A Delsarte–Yudin test of a set of 4 × 9 product states as a ground state of 1/r on ℂP⁵

N = 36 pure states of a system with 6 levels act as classical particles. Unit vectors x and y have the distance r = √(1 − |⟨x,y⟩|²). The energy E sums 1/r over all 630 pairs, and E₀ is its minimum. The candidate is the products of one each of a qubit's 4 tetrahedral states and a qutrit's 9 equiangular (Hesse) states.

Bounds are rounded outwards (lower ones down, upper ones up). Unlike other decimals, differences from a bound (also as percentages) use its printed value, and shares of the slack are rounded so that they add up.

Squared overlaps multiply. Within the factors they are 1 (×1), 1/3 (×3); 1 (×1), 1/4 (×8).

With t = |⟨x,y⟩|², a pair has f(t) = 1/(1 − t)^(1/2). The zonal polynomials of ℂP⁵ are P₁ = (6t − 1)/5, P₂ = (28t² − 14t + 1)/15, P₃ = (120t³ − 108t² + 24t − 1)/35, P₄ = (495t⁴ − 660t³ + 270t² − 36t + 1)/70, P₅ = (2002t⁵ − 3575t⁴ + 2200t³ − 550t² + 50t − 1)/126, … Decimals are calculated from unrounded values, and then rounded.
t | partners n | f | P₁ | P₂ | P₃ | P₄ | P₅
1/12 | 24 | 1.044466 | −1/10 | 1/540 | 23/2520 | −53/7680 | 8105/2239488
1/4 | 8 | 1.154701 | 1/10 | −1/20 | 1/280 | 127/17920 | −29/7168
1/3 | 3 | 1.224745 | 1/5 | −1/27 | −1/63 | 1/105 | 17/15309
So E/N = ½ Σ n f = 18.98951. The candidate's structure factors S_k = 1 + Σ n P_k are S₁ = 0, S₂ = 8/15, S₃ = 6/5, S₄ = 103/112, S₅ = 115159/108864, so it's a 1-design. Any configuration's S_k are sums of squares, and for h = Σ c_k P_k,
2E/N = 36c₀ − h(1) + Σ n (f − h) + Σ_(k≥1) c_k S_k.
A bound needs h ≤ f and c₁, c₂, … ≥ 0.

Interpolating f at its own 1/12, 1/12, 1/4, 1/4, 1/3, 1/3 gives Newton coefficients 1.044466, 0.5697087, 0.5501935, 0.6009775, 0.770861, 1.025198, and h = 1.110761 + 0.6990816 P₁ + 0.5758929 P₂ + 0.4219716 P₃ + 0.2229216 P₄ + 0.06452297 P₅. It proves E₀/N ≥ 18.4461, and misses the candidate by (c₂S₂ + c₃S₃ + c₄S₄ + c₅S₅)/2 ≈ 0.543.

With S₁ = 0 the 35 partners have the mean t = 1/7, so Jensen's inequality suggests a tangent there. At t = 1/7, f = 1.080123 and f′ = 0.630072, so the tangent is h = 1.095125 + 0.52506 P₁. The slack f − h = (t − 1/7)² f⁽²⁾(ξ)/2 is nonnegative, like every derivative of f. Hence E₀/N ≥ (36c₀ − h(1))/2 ≈ (36 × 1.095125 − 1.620185)/2, and
18.9021 ≤ E₀/N ≤ 18.9896.

These bounds differ by 0.0875, which is 19% of the 0.455 saved over random positions. Of the slack, 25.4% comes from t = 1/12, 32.4% from t = 1/4 and 42.2% from t = 1/3. The candidate is not a ground state: numerical descent reaches a verified E/N ≤ 18.9022, which is below the candidate's E/N by 0.0873, or over 99% of the gap. So 18.9021 ≤ E₀/N ≤ 18.9022.